Ground-state conditions on ⟨X⟩ for the mixed-field Ising antiferromagnet on the trellis lattice, J = (1, 1, 1), g = 5, h = 2

Spins 1/2 with Pauli matrices X, Y, Z sit on the infinite trellis lattice (3³.4²). Its 2D cell has two sites (A1, A2), and A1(1,0) is A1 shifted by (1,0) cells. Each cell's five bonds form three symmetry classes:
class 1, J₁ = 1: A1–A1(1,0), A2–A2(1,0) (making chains)
class 2, J₂ = 1: A1–A2, A1–A2(1,0) (making chains)
class 3, J₃ = 1: A1–A2(0,1) (making dimers)
H = Σ J ZᵢZⱼ − h Σ Xᵢ − g Σ Zᵢ counts each bond once, with g = 5 and h = 2. Bound x, the mean of ⟨X⟩ over the sites, from both sides, for every periodic state that has the least energy per site, e.

Bounds and ranges are rounded outwards (lower ends down, upper ends up). Widths and percentages come from the printed numbers.

Let z₁, z₂, z₃ be the means of ⟨ZZ⟩ over each class, x that of ⟨X⟩ over the sites and m that of ⟨Z⟩ over the sites. Then e = z₁ + z₂ + 0.5 z₃ − 2x − 5m. A ground state is stationary, ⟨[H, O]⟩ = 0 for any local O. It is also stable, ⟨P†[H, P]⟩ ≥ 0, as no local operator P can lower its energy (Bratteli–Kishimoto–Robinson). Both conditions are linear in the state, so they survive averaging over symmetries.

Call A1 site 0 and its neighbours A1(1,0), A1(−1,0), A2, A2(1,0), A2(0,1) sites 1 to 5. Then
  [H, Z₀]/2i = 2Y₀
  [H, Y₀]/2i = 5X₀ − 2Z₀ − X₀Z₁ − X₀Z₂ − X₀Z₃ − X₀Z₄ − X₀Z₅
For P = aZ₀ + ibY₀, stability reads a²(2x) + 2ab(2) + b²(5m + 2x − 2z₁ − 2z₂ − z₃) ≥ 0 for all real a and b. In particular a = ±b gives 4x + 5m − 2z₁ − 2z₂ − z₃ + 4 ≥ 0 and 4x + 5m − 2z₁ − 2z₂ − z₃ − 4 ≥ 0.
Stationarity of Y₀Z₁, with equivalent strings merged, is
  −x + 5⟨X₀Z₁⟩ + 2⟨Y₀Y₁⟩ − 2z₁ − ⟨X₀Z₁Z₂⟩ − ⟨X₀Z₁Z₃⟩ − ⟨X₀Z₁Z₄⟩ − ⟨X₀Z₁Z₅⟩ = 0.

Any state bounds e from above. These repeat a unit along the given cell vectors, perhaps with commuting or disjoint gates on top, so that interval arithmetic can evaluate them on the infinite lattice.
optimized unit | repeated by | e ≤
two unentangled spins | (1,0) (0,1) | −3.7136
two spins with 5 commuting gates exp(−iθSᶻSᶻ), one a bond, in local axes | (1,0) (0,1) | −3.7751
one 16-site cluster | (3,1) (2,−2) | −3.7647
one 16-site cluster joined by three 4-site gates | (4,0) (2,−2) | −3.7802

The matrix ⟨P†Q⟩ over any list of operators is positive semidefinite in every state. A ground state averaged over symmetries keeps its energy, so entries can be equated under translations and 4 point operations, and many vanish or coincide by spin symmetries and time reversal. Optimizing over the remaining entries, or moments, is a semidefinite program, whose dual certificate is verified in interval arithmetic. The list is centred on A1, with 1 included, and reach is the sum of an operator's sites' distances from the centre, in bonds. This positivity uses X, Y, Z to reach 3 (93); H's own bond strings to reach 4 (28); other Pauli strings on bonds to reach 2 (64). Stability uses X, Y, Z to reach 1 (18); bond strings to reach 1 (45). The equations come from those short products O of two listed operators whose commutator needs no new moment. Each row minimizes and maximizes x, and also e where no trial energy is assumed.
row | constraints | moments | equations | x | width, of the possible 2 | e | seconds for x
1 | positivity, and e at most the unentangled state's | 1276 | 0 | 0.642 to 0.847 | 10% | ≥ −3.7850 | 4
2 | positivity, and e at most the best trial state's | 1276 | 0 | 0.729 to 0.783 | 2.7% | ≥ −3.7850 | 3
3 | positivity and stationarity, with no trial state | 1276 | 52 | −0.311 to 0.760 | 54% | −3.7850 to 7.6992 | 2
4 | row 3, and stability for P on one site | 1276 | 52 | 0.713 to 0.760 | 2.4% | −3.7850 to −3.7064 | 3
5 | row 3, and stability for sums of one-site operators | 1276 | 52 | 0.747 to 0.760 | 0.65% | −3.7850 to −3.7689 | 3
6 | row 5, with bond strings in those sums | 1479 | 92 | 0.755 to 0.760 | 0.25% | −3.7850 to −3.7800 | 5
7 | row 6 without stationarity | 1479 | 0 | 0.752 to 0.760 | 0.40% | −3.7850 to −3.7785 | 4
8 | row 6, and e at most the best trial state's | 1479 | 92 | 0.755 to 0.760 | 0.25% | ≥ −3.7850 | 5
9 | row 8 with longer lists | 3516 | 313 | 0.756 to 0.759 | 0.15% | ≥ −3.7844 | 51

Row 9 takes other Pauli strings on bonds to reach 3 (176) for positivity and X, Y, Z to reach 2 (48) for stability. The trial energy alone (row 2) leaves a window of 0.054, stability and stationarity alone (row 6) leave 0.005, and together (row 8) they leave 0.005.

The rows' certificates aren't printed. Row 9 gives the best lower bound on e, and a trial state the best upper one. So −3.7844 ≤ e ≤ −3.7802, which is 0.0666 to 0.0708 below the unentangled state's −3.7136. Diagonalizing 16 sites with periods (4,0) (1,−2) gives an uncertified −3.7843.
The result is 0.756 ≤ x ≤ 0.759, from row 9. The unentangled state has 0.756, and the best trial state has 0.758. Row 8 also bounds other symmetry-averaged means:
mean | proved range
z₁ | 0.306 to 0.322
z₂ | 0.314 to 0.328
z₃ | 0.301 to 0.318
ZZ on A1–A2(1,1) (2 steps apart) | 0.382 to 0.402
ZZ on A1–A2(−1,0) (2 steps apart) | 0.381 to 0.403
ZZ on A1–A2(2,1) (3 steps apart) | 0.346 to 0.394

At other fields, row 6 needs no trial state to give:
h | x | e | width of e's range, relative to its lower end
0.5 | 0.545 to 0.586 | −2.7606 to −2.7442 | 0.59%
1 | 0.649 to 0.665 | −3.0717 to −3.0607 | 0.36%
1.5 | 0.711 to 0.720 | −3.4163 to −3.4091 | 0.21%
2.5 | 0.787 to 0.791 | −4.1718 to −4.1683 | 0.084%
3 | 0.813 to 0.816 | −4.5728 to −4.5702 | 0.057%
4 | 0.851 to 0.853 | −5.4072 to −5.4057 | 0.028%